Necessary and sufficient conditions for the tail 1/r⁶ with interior r² to bind

In the continuum in three dimensions, H = −∇² − g v(r) (ħ = 1, mass ½), with v(r) = r² for r < 1 and v(r) = 1/r⁶ beyond. For angular momenta ℓ = 0, 1, 2, 3, 5, 6 and 15, bound the coupling at which the first bound state appears.

Bounds and their coefficients are rounded outwards (lower bounds down, sufficient couplings up). The table of lower bounds and the errors come from the printed numbers.

With t = ln r and λ = ℓ + ½, a sector binds exactly when some w(t), which stands for √r times the radial function, has ∫(w′² + λ²w²) dt < g∫q w² dt, where q = r²v. Hölder's inequality and the sharp Sobolev inequality on the line then require g^p I(p) ≥ C(2λ)^(2p−1), with I(p) = ∫q^p dt and C = p^p Γ(p)²/((p − 1)^(p−1) Γ(2p)) (Glaser–Martin–Grosse–Thirring). p = 1 is Bargmann's condition.

I(1) = ∫₀¹ r³ dr + ∫₁^∞ dr/r⁵ = 1/4 + 1/4 = 1/2 = 0.5, so g ≥ 4λ
I(5/4) ≈ 0.400000, so g ≥ 5.3667λ^(6/5)
I(3/2) ≈ 0.333333, so g ≥ 5.3120λ^(4/3)
I(2) = ∫₀¹ r⁷ dr + ∫₁^∞ dr/r⁹ = 1/8 + 1/8 = 1/4 = 0.25, so g ≥ 4.6188λ^(3/2)
I(3) = ∫₀¹ r¹¹ dr + ∫₁^∞ dr/r¹³ = 1/12 + 1/12 = 1/6 ≈ 0.166667, so g ≥ 3.5088λ^(5/3)
I(4) = ∫₀¹ r¹⁵ dr + ∫₁^∞ dr/r¹⁷ = 1/16 + 1/16 = 1/8 = 0.125, so g ≥ 2.8857λ^(7/4)
I(6) = ∫₀¹ r²³ dr + ∫₁^∞ dr/r²⁵ = 1/24 + 1/24 = 1/12 ≈ 0.0833333, so g ≥ 2.2575λ^(11/6)
p → ∞ is Hardy's bound. q peaks at r = 1, and q ≤ 1 gives g ≥ λ².

The resulting lower bounds on g are:
ℓ | p = 1 | 5/4 | 3/2 | 2 | 3 | 4 | 6 | ∞
0 | 2.00 | 2.335 | 2.10 | 1.63 | 1.10 | 0.857 | 0.633 | 0.250
1 | 6.00 | 8.73 | 9.121 | 8.48 | 6.89 | 5.86 | 4.74 | 2.25
2 | 10.0 | 16.1 | 18.02 | 18.25 | 16.1 | 14.3 | 12.1 | 6.25
3 | 14.0 | 24.1 | 28.2 | 30.24 | 28.3 | 25.8 | 22.4 | 12.2
5 | 22.0 | 41.5 | 51.5 | 59.5 | 60.1 | 57.0 | 51.3 | 30.2
6 | 26.0 | 50.7 | 64.4 | 76.5 | 79.43 | 76.3 | 69.8 | 42.2
15 | 62.0 | 143 | 205 | 281 | 338 | 349.4 | 343.4 | 240

Martin's s-wave condition is g² ∫v dr ∫r²v dr ≥ 1. Here ∫v dr = 1/3 + 1/5 = 8/15 ≈ 0.533333 and ∫r²v dr = 1/5 + 1/3 = 8/15 ≈ 0.533333, so g ≥ 1.87.

Any trial w gives a sufficient coupling, the left side's integral over the right's. Calogero's has a kink at r = R, and the Sobolev optimizers are smooth.
ℓ = 0: √min(r/R, R/r) with R = 1 gives 1/0.40000, or 2.51. √sech(ln r) gives (3π/8)/0.474926, or 2.49.
ℓ = 1: min(r/R, R/r)^(3/2) with R = 1 gives 3/0.28571, or 10.51. √sech(3 ln r) gives (9π/8)/0.384913, or 9.1821.
ℓ = 2: min(r/R, R/r)^(5/2) with R = 1 gives 5/0.22222, or 22.6. sech(5 ln(r)/2) gives (20/3)/0.356133, or 18.72.
ℓ = 3: min(r/R, R/r)^(7/2) with R = 1 gives 7/0.181818, or 38.6. sech(7 ln(r)/2) gives (28/3)/0.306025, or 30.499.
ℓ = 5: min(r/R, R/r)^(11/2) with R = 1 gives 11/0.13333, or 82.6. sech(11 ln(r)/2) gives (44/3)/0.236653, or 61.98.
ℓ = 6: min(r/R, R/r)^(13/2) with R = 1 gives 13/0.117647, or 110.6. sech²(13 ln(r)/4) gives (104/5)/0.257687, or 80.72.
ℓ = 15: min(r/R, R/r)^(31/2) with R = 1 gives 31/0.057143, or 543. sech³(31 ln(r)/6) gives (1984/35)/0.160836, or 352.45.

A validated node count gives the true thresholds, and relative errors are measured from the middle of its interval. The table has them for the better upper bound and for the best finite p above. Its last columns share out the latter's loss, unless that is negligible, between the two inequalities, in the true state (uncertified).
ℓ | between | upper bound's error | p | its error | Hölder's share | Sobolev's
0 | 2.3658 and 2.3659 | 5.2% | 5/4 | 1.3% | 72% | 28%
1 | 9.17286 and 9.17287 | 0.10% | 3/2 | 0.57% | 86% | 14%
2 | 18.578 and 18.579 | 0.76% | 2 | 1.8% | 73% | 27%
3 | 30.4645 and 30.4646 | 0.11% | 2 | 0.74% | 87% | 13%
5 | 61.404 and 61.405 | 0.94% | 3 | 2.1% | 72% | 28%
6 | 80.370 and 80.371 | 0.43% | 3 | 1.2% | 76% | 24%
15 | 351.982 and 351.983 | 0.13% | 4 | 0.73% | 84% | 16%

Where the rounded working above lands on a short decimal, the bound is taken one unit further out, to allow for the digits not shown.